Euler–Rayleigh sums for a confined well in two dimensions

(a) A particle in two dimensions is kept in r < 1, with ψ = 0 at r = 1. It has H = p² − λv, with ħ = 1 and v = 1 − r. Enclose the coupling λ₁ above which it has a negative level. Also bound the next such coupling λ₂ with the same symmetry.
(b) Enclose the coupling λ₁ above which it has a negative level with angular momentum ℓ = 1. The rest is as in (a).
(c) Enclose the coupling λ₁ above which it has a negative level with angular momentum ℓ = 2. The rest is as in (a).

Bounds are rounded outwards (lower ones down, upper ones up). Gaps and percentages come from the rounded numbers as printed.

(a) The lowest state f is radial. Here ∇²f = f″ + f′/r, with weight r. The wall sets f(1) = 0. The regular solution of −∇²f = λvf is Σ(−λ)ᵏfₖ, with f₀ = 1, and each rⁿ in vfₖ puts rⁿ⁺²/((n + 2)²) into fₖ₊₁. With cₖ = fₖ(1), Σ(−λ)ᵏcₖ is entire of order ½ and equals Π(1 − λ/λⱼ). Newton's identities give sₖ = Σλⱼ⁻ᵏ, and sₖ^(−1/k) < λ₁ < sₖ₋₁/sₖ.

Order 1:
  f₁ = r²/4 − r³/9
  c₁ = 1/4 − 1/9 = 5/36
  s₁ = c₁ = 5/36
so λ₁ ≥ 7.2.

Order 2:
  f₂ = r⁴/64 − 13r⁵/900 + r⁶/324
  c₂ = 1/64 − 13/900 + 1/324 = 553/129600
  s₂ = c₁s₁ − 2c₂ = 25/1296 − 553/64800 = 697/64800
so λ₁ ≥ 9.64 and λ₁ ≤ 12.92.

Order 3:
  f₃ = r⁶/2304 − 433r⁷/705600 + 71r⁸/259200 − r⁹/26244
  c₃ = 1/2304 − 433/705600 + 71/259200 − 1/26244 = 23119/411505920
  s₃ = c₁s₂ − c₂s₁ + 3c₃ = 697/466560 − 553/933120 + 23119/137168640 = 73373/68584320
so λ₁ ≥ 9.777 and λ₁ ≤ 10.055.

So 9.777 ≤ λ₁ ≤ 10.055, a gap of 2.8% of λ₁ itself. Numerically (uncertified) λ₁ ≈ 9.7917. On the same scale the lower bounds 7.200, 9.640 and 9.777 miss it by 26%, 1.5% and 0.15%, and the upper bounds 12.920 and 10.055 by 32% and 2.7%.

Removing the first term from s₂, which works best, gives λ₂ ≥ (697/64800 − 1/10.055²)^(−1/2) ≥ 33.9, against about 61.4 (uncertified).

(b) Writing ψ = re^(iθ)f(r) makes f a radial function in 4 dimensions, with ∇²f = f″ + 3f′/r and weight r³. The regular solution of −∇²f = λvf is Σ(−λ)ᵏfₖ, with f₀ = 1, and each rⁿ in vfₖ puts rⁿ⁺²/((n + 2)(n + 4)) into fₖ₊₁.

Order 1:
  f₁ = r²/8 − r³/15
  c₁ = 1/8 − 1/15 = 7/120
  s₁ = c₁ = 7/120
so λ₁ ≥ 17.1.

Order 2:
  f₂ = r⁴/192 − 23r⁵/4200 + r⁶/720
  c₂ = 1/192 − 23/4200 + 1/720 = 113/100800
  s₂ = c₁s₁ − 2c₂ = 49/14400 − 113/50400 = 13/11200
so λ₁ ≥ 29.3 and λ₁ ≤ 50.3.

Order 3:
  f₃ = r⁶/9216 − 359r⁷/2116800 + 173r⁸/2016000 − r⁹/71280
  c₃ = 1/9216 − 359/2116800 + 173/2016000 − 1/71280 = 59771/5588352000
  s₃ = c₁s₂ − c₂s₁ + 3c₃ = 13/192000 − 113/1728000 + 59771/1862784000 = 21361/620928000
so λ₁ ≥ 30.74 and λ₁ ≤ 33.74.

So 30.74 ≤ λ₁ ≤ 33.74, a gap of 9.7% of λ₁ itself. Numerically (uncertified) λ₁ ≈ 31.040. On the same scale the lower bounds 17.10, 29.30 and 30.74 miss it by 45%, 5.6% and 0.97%, and the upper bounds 50.30 and 33.74 by 62% and 8.7%.

Removing the first term from s₂, which works best, gives λ₂ ≥ (13/11200 − 1/33.74²)^(−1/2) ≥ 59.5, against about 105.5 (uncertified).

(c) Writing ψ = r²e^(2iθ)f(r) makes f a radial function in 6 dimensions, with ∇²f = f″ + 5f′/r and weight r⁵. The regular solution of −∇²f = λvf is Σ(−λ)ᵏfₖ, with f₀ = 1, and each rⁿ in vfₖ puts rⁿ⁺²/((n + 2)(n + 6)) into fₖ₊₁.

Order 1:
  f₁ = r²/12 − r³/21
  c₁ = 1/12 − 1/21 = 1/28
  s₁ = c₁ = 1/28
so λ₁ ≥ 28.

Order 2:
  f₂ = r⁴/384 − 11r⁵/3780 + r⁶/1260
  c₂ = 1/384 − 11/3780 + 1/1260 = 59/120960
  s₂ = c₁s₁ − 2c₂ = 1/784 − 59/60480 = 127/423360
so λ₁ ≥ 57.7 and λ₁ ≤ 119.1.

Order 3:
  f₃ = r⁶/23040 − 667r⁷/9313920 + r⁸/25920 − r⁹/147420
  c₃ = 1/23040 − 667/9313920 + 1/25920 − 1/147420 = 193/53813760
  s₃ = c₁s₂ − c₂s₁ + 3c₃ = 127/11854080 − 59/3386880 + 193/17937920 = 229/56504448
so λ₁ ≥ 62.7 and λ₁ ≤ 74.1.

So 62.7 ≤ λ₁ ≤ 74.1, a gap of 18% of λ₁ itself. Numerically (uncertified) λ₁ ≈ 64.26. On the same scale the lower bounds 28.0, 57.7 and 62.7 miss it by 56%, 10% and 2.4%, and the upper bounds 119.1 and 74.1 by 85% and 15%.

Removing the first term from s₂, which works best, gives λ₂ ≥ (127/423360 − 1/74.1²)^(−1/2) ≥ 92.1, against about 162.1 (uncertified).